Foreseeing from small pieces where a 2-RDM bound needs help: one C=C bond and one C–S σ bond of ethenethiol with its H4–C1–C2–S dihedral at 88°

Ethenethiol (C₂H₄S, SMILES C=CS, with its heavy atoms numbered from the left), turned about its C1–C2 bond so that the dihedral H4–C1–C2–S is 88° (from 0°). Bond lengths in Å: C1–C2 1.32; C2–S 1.75. We keep 6 electrons in 6 localized RHF/def2-SVP orbitals, and freeze the other 26. Filled in the mean field: 1 = σ(C1–C2), 2 = σ(C2–S), 3 = π(C1–C2). Empty: 4 = π*(C1–C2), 5 = σ*(C2–S), 6 = σ*(C1–C2).

H = Σ h_pq E_pq + ½ Σ (pq|rs)(E_pq E_rs − δ_qr E_ps), where E_pq = a_p†a_q + b_p†b_q, and a and b annihilate up and down electrons. Our bounds are for this finite model, defined by these rounded integrals, with h_pq = h_qp, (pq|rs) = (qp|rs) = (rs|pq) and all others zero. Repulsion integrals under 12 were replaced by their mean field. All energies are in millihartree.
h11 = −3383, h22 = −2791, h33 = −2317, h44 = −2331, h55 = −1986, h66 = −2025, h12 = −121, h13 = 34, h15 = −34, h16 = 90, h23 = 147, h25 = −394, h26 = 72, h34 = 125, h35 = 34, h45 = 52, h46 = 10, h56 = 48
(11|11) = 773, (11|22) = 389, (11|33) = 498, (11|44) = 508, (11|55) = 408, (11|66) = 687, (22|22) = 638, (22|33) = 312, (22|44) = 407, (22|55) = 538, (22|66) = 386, (33|33) = 442, (33|44) = 414, (33|55) = 317, (33|66) = 487, (44|44) = 482, (44|55) = 410, (44|66) = 504, (55|55) = 512, (55|66) = 406, (66|66) = 671
(12|12) = 12, (13|13) = 55, (14|14) = 31, (15|15) = 19, (16|16) = 142, (24|24) = 20, (25|25) = 128, (26|26) = 14, (34|34) = 94, (35|35) = 15, (36|36) = 28, (45|45) = 25, (46|46) = 37, (56|56) = 22
(11|15) = −19, (11|23) = −25, (11|25) = 115, (11|26) = −22, (22|12) = 18, (22|13) = −17, (22|15) = 26, (22|16) = −76, (22|25) = 44, (22|34) = −81, (22|35) = −31, (33|16) = 32, (33|23) = −15, (33|25) = 66, (33|26) = −14, (33|34) = 37, (33|35) = 15, (33|45) = 19, (44|16) = −42, (44|23) = −14, (44|25) = 98, (44|34) = −45, (55|12) = 13, (55|15) = 17, (55|16) = −80, (55|25) = 57, (55|34) = −76, (55|35) = −27, (66|15) = −17, (66|23) = −21, (66|25) = 116, (66|26) = −16, (66|45) = 14
(12|15) = 13, (12|56) = −13, (13|46) = 36, (13|56) = 13, (14|36) = 24, (14|46) = −14, (15|56) = −16, (16|25) = −40, (16|34) = 86, (16|35) = 24, (16|56) = −12, (23|25) = −12, (23|45) = −12, (24|45) = 17, (25|34) = −32, (26|56) = 15, (34|35) = 24

We want to raise a lower bound on the energy E of the lowest singlet. In a large molecule, trying every condition would be too slow. Can small pieces of it, as in the method of increments, tell us which to add? The variational 2-RDM (two-electron reduced density matrix) lower bound, or bootstrap, is a semidefinite program. Its unknowns are the one- and two-body moments (expectation values), and it minimizes ⟨H⟩ under conditions that the true state meets. The moments that it finds, the minimizer, need not be those of any state. They can be taken real, and averaged over spin rotations. We start with the sum rules ⟨N⟩ = 6, ⟨E_pq N⟩ = 6⟨E_pq⟩ and ⟨S²⟩ = 0, and with ⟨O†O⟩ ≥ 0 for every O that removes two electrons (the P condition), adds two (Q) or moves one (G). At each step we try several further conditions, and keep the cheapest that gains at least half as much as the best.

For orbital 1, say, α1 = a1†a1, β1 = b1†b1, α1′ = 1 − α1, n1 = E11, m1 = 2 − n1, S1 is its spin, and z1, s1 and d1 project on zero, single and double occupation. A configuration lists the number of electrons in each orbital. The upper bound comes from a trial state, here the lowest singlet eigenvector, at −10525.163. Its main configurations, with their weights rounded down, are 222000 92.0%, 220200 4.3%, 221100 1.2%, 121101 0.64%, 202020 0.62%, 022002 0.23%. Numbers are computed in floating point unless they are called proved. Proved bounds are rounded outwards. Unproved energies and gains can be off by 1 in their last digit, as we round them so that they add up. Working uses the printed numbers, an expectation value given without working uses the unrounded moments, and a 0 may be a small number rounded.

We group each empty orbital with the filled one with which it has the largest exchange integral (pq|pq), which gives {1,6}, {2,5} and {3,4}. A piece is a few of these groups, with the other orbitals frozen at their mean-field occupations. P, Q and G are exact for two electrons or two holes, so the error starts with pairs of groups. We compare them with the lowest singlet of each such piece that has two to four empty orbitals.
piece | filled orbitals | largest integral that excites both | gap
{1,2,5,6} | σ(C1–C2) and σ(C2–S) | (16|25) = −40 | 0.349
{1,3,4,6} | σ(C1–C2) and π(C1–C2) | (16|34) = 86 | 1.054
{2,3,4,5} | σ(C2–S) and π(C1–C2) | (25|34) = −32 | 1.007
If these errors simply added, the whole bound's would be 2.410.

Step 1. P, Q and G give −10529.320, which leaves a gap of 4.157. We show a few of the moments, rounded, in units of 10⁻⁴. We mostly pick ones that differ a lot from the trial state's, or that a test below depends on.
moment | meaning | trial state | minimizer
m3 | holes in π(C1–C2) | 1140 | 1283
n4 | electrons in π*(C1–C2) | 1148 | 1296
z1 | σ(C1–C2) empty | 29 | 41
m1n6 | holes in σ(C1–C2) times electrons in σ*(C1–C2) | 183 | 227
m3n6 | holes in π(C1–C2) times electrons in σ*(C1–C2) | 92 | 147
S1·S3 | spin correlation of σ(C1–C2) and π(C1–C2) | −34 | −44
E43² | a pair from π(C1–C2) to π*(C1–C2) | −4076 | −4270
Against the trial state, the minimizer changes the terms of H that move no electrons by +7.23. Among the others, it saves most on moving a pair from π(C1–C2) to π*(C1–C2) (−1.82), then a pair from σ(C1–C2) to σ*(C1–C2) (−1.73), then a pair from σ(C2–S) to σ*(C2–S) (−1.39).
With K = n4 + n5 + n6 electrons excited, ⟨K(K − 1)⟩/⟨K⟩ would be 1 for double excitations alone. It is 0.96 in the trial state and 1.24 in the minimizer, whose excitations come in larger bunches.

To find the numbered tests, we scan thousands of simple inequalities at the minimizer, and pick a few that it breaks, favouring short ones with a large estimated gain.

(1) X = α1′ + α3′ − α6 takes integer values, so X(X − 1) ≥ 0.
⟨½X(X − 1)⟩ = ⟨α6 + α1′α3′ − α1′α6 − α3′α6⟩ = 76 + 17 − 71 − 29 = −7, which is impossible. The trial state gives 0.4.

(2) W = 3 S1·S6 + 2 S1·S3 vanishes unless σ(C1–C2) has an unpaired electron. If only orbital 6 has one too, W ≥ −9/4, and if only 3 has, W ≥ −3/2. If both have, W is 5/4 in the quartet and −5/4 ± ½√7 in the doublets. So, rounding down, W ≥ −(21/8) s1.
⟨(21/8) s1 + 3 S1·S6 + 2 S1·S3⟩ = (21/8)(70) + 3(−43) + 2(−44) ≈ −33, which is impossible. The trial state gives 17.8.

Erdahl's T2 condition is ⟨O†O + OO†⟩ ≥ 0 for any sum O of products of a creator followed by two annihilators. The three-body terms cancel. Braces limit O to some orbitals. Doublet or quartet limits O to that spin. We can ask that a few orbitals have a positive reduced density matrix, with only the electron numbers and spins that the other orbitals can complete. Its higher moments are new unknowns, shared with any other condition on those orbitals.
A condition's cost is its number of Lagrange multipliers: one for an equation or inequality, and r(r + 1)/2 for each spin block with r rows, which makes 2034 for P, Q and G. Its gain is the rise in the bound when we add it and solve again. Its gain in its piece is defined in the same way, for the piece made of its own orbitals, with the conditions kept so far that lie there.
condition | cost | gain in its piece | gain
quartet T2 on {1,2,5,6} | 300 | 0.330 | 0.082
quartet T2 on {1,3,4,6} | 300 | 0.930 | 0.935
quartet T2 on {2,3,4,5} | 300 | 0.940 | 0.941
density matrix of {1,2,5,6} | 860 | 0.349 | 1.110
density matrix of {1,3,4,6} | 860 | 1.054 | 1.218
density matrix of {2,3,4,5} | 860 | 1.007 | 1.347
We keep quartet T2 on {2,3,4,5}, and the gap falls to 3.216.

Step 2.
moment | meaning | trial state | minimizer
d6 | σ*(C1–C2) doubly occupied | 28 | 39
m1m2 | holes in σ(C1–C2) times holes in σ(C2–S) | 11 | 111
m2n6 | holes in σ(C2–S) times electrons in σ*(C1–C2) | 12 | 108
S1·S4 | spin correlation of σ(C1–C2) and π*(C1–C2) | 16 | 31
E61² | a pair from σ(C1–C2) to σ*(C1–C2) | −1011 | −1148
⟨K(K − 1)⟩/⟨K⟩ is 1.22, against 0.96 in the trial state.

T1 is like T2, but for products of three annihilators. The negative eigenvalues of the whole T1 matrix, over spin orbitals, add up to −883 in those units, with most weight on products of the orbitals 146 (11%), 235 (9%), 136 (8%) and 236 (6%). Those of T2 add up to −3970, led by 2†14 (3%), 1†23 (3%), 1†25 (3%) and 4†34 (3%).

(3) The spin of π*(C1–C2) can couple to σ(C1–C2) only while that holds one electron, and S1·S4 is −¾ in a singlet and ¼ in a triplet. So S1·S4 ≤ ¼ s1.
⟨¼ s1 − S1·S4⟩ = ¼(68) − 31 = −14, which is impossible. The trial state gives 3.8.

(4) The spin of σ*(C1–C2) can't pair fully with σ(C1–C2) and π*(C1–C2) at once. They have spin j ≤ 1, and its product with a spin ½ is at least −(j + 1)/2. So S6·(S1 + S4) ≥ −s6.
⟨s6 + S1·S6 + S4·S6⟩ = 71 + (−44) + (−40) = −13, which is impossible. The trial state gives 4.3.

T2′ extends T2 by letting each of its two squares add its own single annihilators, on any of the same orbitals, to O.
condition | cost | gain in its piece | gain
T1 on {1,3,4,6} | 220 | 0.930 | 0.693
density matrix of {1,2,5,6} | 860 | 0.349 | 0.964
density matrix of {1,3,4,6} | 860 | 1.054 | 1.103
density matrix of {2,3,4,5} | 860 | 0.067 | 0.406
T2′ on {1,2,5,6} | 2928 | 0.349 | 0.508
We keep T1 on {1,3,4,6}, and the gap falls to 2.523.

Step 3.
moment | meaning | trial state | minimizer
m1n5 | holes in σ(C1–C2) times electrons in σ*(C2–S) | 17 | 111
m1n6 | holes in σ(C1–C2) times electrons in σ*(C1–C2) | 183 | 212
n5n6 | electrons in σ*(C2–S) times electrons in σ*(C1–C2) | 14 | 101
E21² | a pair from σ(C1–C2) to σ(C2–S) | 21 | 54
E61² | a pair from σ(C1–C2) to σ*(C1–C2) | −1011 | −1085
⟨K(K − 1)⟩/⟨K⟩ is 1.19, against 0.96 in the trial state.

(5) This tests the amplitude for moving a pair from σ(C1–C2) to σ(C2–S) with the T1 operators u = a1b1a6, v = b1a3a4 and w = a2b2a6, writing (u,v) for ⟨u†v + vu†⟩.
(u,u) = ⟨α1β1α6 + α1′β1′α6′⟩ = ⟨α6 + α1′β1′ − α1′α6 − β1′α6⟩ = 73 + 37 − 67 − 39 = 4
(v,v) = ⟨β1α3α4 + β1′α3′α4′⟩ = ⟨α4 + β1′α3′ − β1′α4 − α3′α4⟩ = 613 + 44 − 38 − 592 = 27
(w,w) = ⟨α2β2α6 + α2′β2′α6′⟩ = ⟨α6 + α2′β2′ − α2′α6 − β2′α6⟩ = 73 + 79 − 23 − 24 = 105
(u,v) = ⟨−a1†a6†a4a3⟩ = 7
(u,w) = ⟨a2†b2†b1a1⟩ = 27
(v,w) = 0
For O = 5u − v − w, (O,O) = 25(4) + 27 + 105 − 10(7) − 10(27) + 2(0) = −108, which is impossible. The trial state gives 110.

condition | cost | gain in its piece | gain
quartet T2 on {1,2,5,6} | 300 | 0.330 | 0.035
quartet T2 on {1,3,4,6} | 300 | 0.000 | 0.155
density matrix of {1,3,4,6} | 860 | 0.124 | 0.410
density matrix of {2,3,4,5} | 860 | 0.067 | 0.380
T2′ on {1,2,5,6} | 2928 | 0.349 | 0.361
T2′ on {2,3,4,5} | 2928 | 0.067 | 0.175
We keep the density matrix of {1,3,4,6}, and the gap falls to 2.113.

Step 4.
moment | meaning | trial state | minimizer
m1m2 | holes in σ(C1–C2) times holes in σ(C2–S) | 11 | 104
m1n6 | holes in σ(C1–C2) times electrons in σ*(C1–C2) | 183 | 208
m2n6 | holes in σ(C2–S) times electrons in σ*(C1–C2) | 12 | 108
E43² | a pair from π(C1–C2) to π*(C1–C2) | −4076 | −4169
E62m3 | an electron from σ(C2–S) to σ*(C1–C2), times holes in π(C1–C2) | −44 | −185
Against the trial state, the minimizer changes the terms of H that move no electrons by +4.48. Among the others, it saves most on moving a pair from π(C1–C2) to π*(C1–C2) (−0.87), then two electrons from σ(C1–C2) and π(C1–C2) to π*(C1–C2) and σ*(C1–C2) (−0.82), then a pair from σ(C1–C2) to σ*(C1–C2) (−0.78).
⟨K(K − 1)⟩/⟨K⟩ is 1.18, against 0.96 in the trial state.

The negative eigenvalues of T1 add up to −621, led by 235 (10%), 146 (9%), 236 (7%) and 245 (6%). Those of T2 add up to −2636, led by 6†25 (3%), 1†25 (3%), 2†14 (3%) and 1†23 (3%).

(6) This tests the amplitude for moving two electrons from π(C1–C2) and π*(C1–C2) to σ(C1–C2) and σ*(C1–C2) with the T2 operators u = b3†a1a6, v = b1†a1a4 and w = b3†a1a2.
(u,u) = ⟨α1β3′α6 + α1′β3α6′⟩ = ⟨α1′ − α1′β3′ − α1′α6 + β3′α6⟩ = 76 − 39 − 66 + 34 = 5
(v,v) = ⟨α1β1′α4 + α1′β1α4′⟩ = ⟨α1′ − α1′β1′ − α1′α4 + β1′α4⟩ = 76 − 34 − 24 + 36 = 54
(w,w) = ⟨α1α2β3′ + α1′α2′β3⟩ = ⟨β3′ + α1′α2′ − α1′β3′ − α2′β3′⟩ = 601 + 25 − 39 − 34 = 553
(u,v) = ⟨−a6†b1†b3a4⟩ = 15
(u,w) = ⟨−a6†a2α1′ + a6†a2β3′⟩ = −(−3) + (−48) = −45
(v,w) = ⟨−a4†b3†b1a2⟩ = −3
For O = 15u − 4v + w, (O,O) = 225(5) + 16(54) + 553 − 120(15) + 30(−45) − 8(−3) = −584, which is impossible. The trial state gives 608.

condition | cost | gain in its piece | gain
T1 on {1,2,5,6} | 220 | 0.330 | 0.086
quartet T2 on {1,3,4,6} | 300 | 0.000 | 0.000
density matrix of {1,2,5,6} | 860 | 0.349 | 0.689
density matrix of {2,3,4,5} | 860 | 0.067 | 0.343
T2′ on {1,3,4,6} | 2928 | 0.000 | 0.000
T2′ on {2,3,4,5} | 2928 | 0.067 | 0.165
The last addition has cut the gain of quartet T2 on {1,3,4,6} from 0.155 to 0.000. We keep the density matrix of {1,2,5,6}, and the gap falls to 1.424.

Step 5.
moment | meaning | trial state | minimizer
m2m3 | holes in σ(C2–S) times holes in π(C1–C2) | 51 | 110
m2n5 | holes in σ(C2–S) times electrons in σ*(C2–S) | 306 | 330
m3n5 | holes in π(C1–C2) times electrons in σ*(C2–S) | 55 | 111
n4n5 | electrons in π*(C1–C2) times electrons in σ*(C2–S) | 41 | 100
E61E43 | electrons from σ(C1–C2) to σ*(C1–C2) and from π(C1–C2) to π*(C1–C2) | −1315 | −1355

(7) This tests the amplitude for moving an electron from σ(C2–S) to σ*(C1–C2) with the T1 operators u = a2a3a5, v = a2a5a6 and w = a3a5a6.
(u,u) = ⟨α2α3α5 + α2′α3′α5′⟩ = ⟨α5 + α2′α3′ − α2′α5 − α3′α5⟩ = 96 + 22 − 88 − 28 = 2
(v,v) = ⟨α2α5α6 + α2′α5′α6′⟩ = ⟨α2′ − α2′α5 − α2′α6 + α5α6⟩ = 100 − 88 − 8 + 8 = 12
(w,w) = ⟨α3α5α6 + α3′α5′α6′⟩ = ⟨α3′ − α3′α5 − α3′α6 + α5α6⟩ = 595 − 28 − 21 + 8 = 554
(u,v) = ⟨a6†a3α2′ − a6†a3α5⟩ = 7 − 5 = 2
(u,w) = ⟨−a6†a2α3′ + a6†a2α5⟩ = −(−42) + 0 = 42
(v,w) = ⟨−a3†a2 + a3†a2α5 + a3†a2α6⟩ = −(−74) + (−7) + 1 = 68
For O = 8u + 4v − w, (O,O) = 64(2) + 16(12) + 554 + 64(2) − 16(42) − 8(68) = −214, which is impossible. The trial state gives 192.

condition | cost | gain in its piece | gain
T1 on {2,3,4,5} | 220 | 0.000 | 0.085
quartet T2 on {1,3,4,6} | 300 | 0.000 | 0.000
density matrix of {2,3,4,5} | 860 | 0.067 | 0.393
T2′ on {1,2,5,6} | 2928 | 0.000 | 0.000
T2′ on {1,3,4,6} | 2928 | 0.000 | 0.000
We keep the density matrix of {2,3,4,5}, and the gap falls to 1.031.

In one more step we solve with 3 conditions, but find none that narrows the gap, so we stop.

At three of the five steps, a condition with the largest gain in its piece also gained most in the whole. These five additions cost 3100. Leaving out each addition in turn would lose 0.000, 0.000, 0.492, 0.739 and 0.393. So quartet T2 on {2,3,4,5}, for one, could now be dropped. For comparison, P, Q and G would leave 0.973 with all of T1 at a cost of 2695, or 0.088 with all of T2′ at a cost of 30201.

For the conditions that we kept, the Lagrange multipliers write H as a constant plus terms with nonnegative expectation values (a sum-of-squares certificate, too long to print). Rounding them and the trial state, checking in exact arithmetic and rounding the result outwards proves −10526.195 ≤ E ≤ −10525.162.
Evaluating the certificate in the trial state shows where the remaining gap is, rounded so as to add up: 0.031 in P, 0.076 in Q, 0.530 in G, 0.142 in the density matrix of {1,3,4,6}, 0.108 in the density matrix of {1,2,5,6} and 0.144 in the density matrix of {2,3,4,5}. The other conditions have under 0.001 each.